CO¹³⁺ at a bond length of 0.6: from a local energy fitted at a few configurations to a proof

An electron moves around two fixed nuclei on the z axis: A, of charge 8, at z = −0.3, and B, of charge 6, at z = 0.3. Its distances are a from A and b from B. E is the ground-state energy. In atomic units, without the constant Coulomb energy between A and B,
  H = −∇²/2 + V, with V = −8/a − 6/b.
A large variational calculation gives E ≈ −42.2810 (computed), and the continuum starts at 0. The task is to prove a lower bound without a basis set.

Use the prolate spheroidal coordinates λ = 5(a + b)/3 and μ = 5(a − b)/3, and let p = λ² − μ², so that λ ≥ 1, −1 ≤ μ ≤ 1 and V = 20μ/(3p) − 140λ/(3p). The lowest state is unique and has no nodes, so it is a function of λ and μ. With Δ = ∇²,
  |∇λ|² = 100(λ² − 1)/(9p), |∇μ|² = 100(1 − μ²)/(9p), ∇λ·∇μ = 0, Δλ = 200λ/(9p), Δμ = −200μ/(9p).

The local energy of φ = exp(−S) is
  W = Hφ/φ = V + ΔS/2 − |∇S|²/2.
For any state ψ of this form, integration by parts gives ⟨ψ|H − W|ψ⟩ = ∫|∇ψ − ψ∇φ/φ|²/2 ≥ 0, so E ≥ inf W (Barta's inequality). Here S must be finite inside the region. It may have cusps, but no kink across a surface, which would add a delta function to W. It is easy to choose the coefficients that maximize the lowest W on a sample of configurations, but that proves nothing, since the optimum tends to push W down wherever it is not sampled. So minimize W numerically to find a counterexample, a simple configuration where W is lower, add it to the sample, and optimize again. The coefficients are rounded one at a time, optimizing the rest again. Rounding can lower W a little. The final bound is a round number just below inf W, and its gap to E comes from the printed numbers. Where W can diverge, the constraint is that its leading coefficient is not negative. Limits are for ε → 0⁺.

Take S = αλ + βμ + γ ln(3 − μ) + δμ³, for which
  W = −50α²(λ² − 1)/(9p) + 20(5α − 21)λ/(9p) + 20(3 − 5β)μ/(9p) + 100δμ(1 − μ²)/(3p) − 100δμ³/(3p) + 100γμ/(9p(3 − μ)) − 50γ(1 − μ²)/(9p(3 − μ)²) − 50(1 − μ²)(β + 3δμ² − γ/(3 − μ))²/(9p).
The last two terms of S were picked by scanning about 30 simple ones, with constants sized from the variational wave function. That scan already optimized S over all configurations, and proved E ≥ −43.06 with
  S = 2.53λ + 6.723μ + 16.1 ln(3 − μ) − 0.13μ³.
Here the coefficients are found again from a sample, and the known optimum's gap to E sets how finely to round, and when to stop.

Begin with a sample of typical configurations, drawn at random from the variational wave function and moved to the nearest points of a coarse grid:
  λ = 1.25, μ = −1 (on the axis, 0.075 from A): W = −50α²/9 + 2000α/81 + 1600β/81 − 400γ/81 + 1600δ/27 − 1040/9
  λ = 1.25, μ = −0.5 (0.23 from A): W ≈ −46.984 + 10.582α + 4.2328β − 1.4685γ − 6.3492δ − (1.543α)² − (1.7817β − 0.50907γ + 1.3363δ)²
  λ = 2, μ = −0.5 (0.45 from A): W ≈ −25.778 + 5.9259α + 1.4815β − 0.51398γ − 2.2222δ − (2.1082α)² − (1.0541β − 0.30117γ + 0.79057δ)²
  λ = 1.1, μ = −0.5 (0.18 from A): W ≈ −56.944 + 12.731α + 5.787β − 2.0077γ − 8.6806δ − (1.1024α)² − (2.0833β − 0.59524γ + 1.5625δ)²
  λ = 1.1, μ = −1 (on the axis, 0.030 from A): W ≈ −276.19 + 58.2011α + 52.9101β − 13.2275γ + 158.73δ − (2.35702α)²
  λ = 1.5, μ = −1 (on the axis, 0.15 from A): W = −50α²/9 + 40α/3 + 80β/9 − 20γ/9 + 80δ/3 − 184/3
  λ = 1.5, μ = 0 (in the midplane): W ≈ −31.1111 + 7.40741α − 0.274348γ − (1.75682α)² − (1.57135β − 0.523783γ)²
The last two were added one at a time, because the fits to smaller samples gave huge coefficients.

Round 1. The best coefficients for the sample are about δ = 3.1, γ = −123.7, β = −37.36 and α = 2, and the lowest W in it is then −31.81. That is above the computed E, so W must be lower somewhere else.
A counterexample is λ = 1, μ = 1 − ε (at B), where
  εW → 50α/9 − 50β/9 + 25γ/9 − 50δ/3 − 20.
With these coefficients that is −200, so W → −∞. Add it to the sample.

Round 2. The best coefficients for the sample are about δ = 0.24, γ = 14.2, β = 5.213 and α = 2.44, and the lowest W in it is then −41.32. That is above the computed E, so W must be lower somewhere else.
A counterexample is λ = 1, μ = −0.96 (between A and B, 0.012 from A), where
  W ≈ −676.87 + 141.72α + 136.05β − 34.711γ + 344.16δ − (2.357β − 0.59521γ + 6.5167δ)².
With these coefficients that is −61.3. Add it to the sample.

Round 3. The best coefficients for the sample are about δ = 0.21, γ = 14, β = 5.295 and α = 2.533, and the lowest W in it is then −41.65. That is above the computed E, so W must be lower somewhere else.
A counterexample is λ = 1, μ = −0.9 (between A and B, 0.030 from A), where
  W ≈ −277.2 + 58.48α + 52.63β − 13.86γ + 97.89δ − (2.357β − 0.6044γ + 5.728δ)².
With these coefficients that is −51.14. Add it to the sample.

Round 4. The best coefficients for the sample are about δ = 0.061, γ = 13.8, β = 5.686 and α = 2.57, and the lowest W in it is then −42.26.
A counterexample is λ = 1, μ = 0.99 (between A and B, 0.0030 from B), where
  W ≈ −2013.4 + 558.347α − 552.764β + 273.632γ − 1592.29δ − (2.35702β − 1.17265γ + 6.93035δ)².
With these coefficients that is −48.03. Add it to the sample.

Round 5. The best coefficients for the sample are about δ = 0.061, γ = 13.9, β = 5.71 and α = 2.5705, and the lowest W in it is then −42.27.
A counterexample is λ = 1, μ = −0.8 (between A and B, 0.060 from A), where
  W ≈ −144.44 + 30.864α + 24.691β − 6.8825γ + 20.741δ − (2.357β − 0.62027γ + 4.5255δ)².
With these coefficients that is −44.66. Add it to the sample.

Round 6. The best coefficients for the sample are about δ = −0.055, γ = 13.8, β = 5.954 and α = 2.539, and the lowest W in it is then −42.50.
A counterexample is λ = 1, μ = 0.9 (between A and B, 0.030 from B), where
  W ≈ −214.035 + 58.4795α − 52.6316β + 23.8029γ − 97.8947δ − (2.35702β − 1.12239γ + 5.72756δ)².
With these coefficients that is −48.19. Add it to the sample.

Round 7. The best coefficients for the sample are about δ = −0.063, γ = 14.5, β = 6.15 and α = 2.54, and the lowest W in it is then −42.54.
A counterexample is λ = 1.14, μ = 0.9 (0.072 from B), where
  W ≈ −96.405 + 25.871α − 20.425β + 9.2372γ − 37.99δ − (1.8438α)² − (1.4683β − 0.6992γ + 3.568δ)².
With these coefficients that is −43.68. Add it to the sample.

Round 8. The best coefficients for the sample are about δ = −0.067, γ = 15, β = 6.288 and α = 2.541, and the lowest W in it is then −42.57.
A counterexample is λ = 1.2, μ = −0.8 (0.12 from A), where
  W ≈ −76.667 + 16.667α + 11.111β − 3.0971γ + 9.3333δ − (1.748α)² − (1.5811β − 0.41609γ + 3.0358δ)².
With these coefficients that is −43.49. Add it to the sample.

Round 9. The best coefficients for the sample are about δ = −0.126, γ = 15.2, β = 6.492 and α = 2.51, and the lowest W in it is then −42.87.
A counterexample is λ = 1, μ = 0.8 (between A and B, 0.060 from B), where
  W ≈ −114.815 + 30.8642α − 24.6914β + 10.0755γ − 20.7407δ − (2.35702β − 1.07137γ + 4.52548δ)².
With these coefficients that is −44.29. Add it to the sample.

Round 10. The best coefficients for the sample are about δ = −0.13, γ = 15.8, β = 6.655 and α = 2.52, and the lowest W in it is then −42.90.
A counterexample is λ = 1.2, μ = 0.8 (0.12 from B), where
  W ≈ −63.333 + 16.667α − 11.111β + 4.534γ − 9.3333δ − (1.748α)² − (1.5811β − 0.7187γ + 3.0358δ)².
With these coefficients that is −43.34. Add it to the sample.

Round 11. The best coefficients for the sample are about δ = −0.14, γ = 16.5, β = 6.857 and α = 2.51, and the lowest W in it is then −42.92.
A counterexample is λ = 1.2, μ = −0.6 (0.18 from A), where
  W ≈ −55.556 + 12.346α + 6.1728β − 1.9687γ − 5.1852δ − (1.5045α)² − (1.8144β − 0.50401γ + 1.9596δ)².
With these coefficients that is −43.09. Add it to the sample.

Round 12. The best coefficients for the sample are about δ = −0.12, γ = 15.9, β = 6.65 and α = 2.55, and the lowest W in it is then −43.01.
A counterexample is λ = 1.3, μ = −0.7 (0.18 from A), where
  W ≈ −54.44 + 12.04α + 6.481β − 1.924γ − 0.3889δ − (1.787α)² − (1.537β − 0.4153γ + 2.259δ)².
With these coefficients that is −43.15. Add it to the sample.

Round 13. The best coefficients for the sample are about δ = −0.125, γ = 16.02, β = 6.69 and α = 2.52, and the lowest W in it is then −43.00.
No configuration is much lower now. With S = 2.52λ + 6.69μ + 16.02 ln(3 − μ) − 0.125μ³, the inequality W ≥ −43.1, with its denominators cleared, was verified rigorously for all configurations by Bernstein subdivision. That proves E ≥ −43.1, which leaves a gap of 0.82 to the computed E. This bound is worse than the −43.06 that the scan had already proved. Without rounding, the lowest W in the sample could reach −43.00 (computed). So no coefficients can give more than about that, and the rest of the gap needs more terms.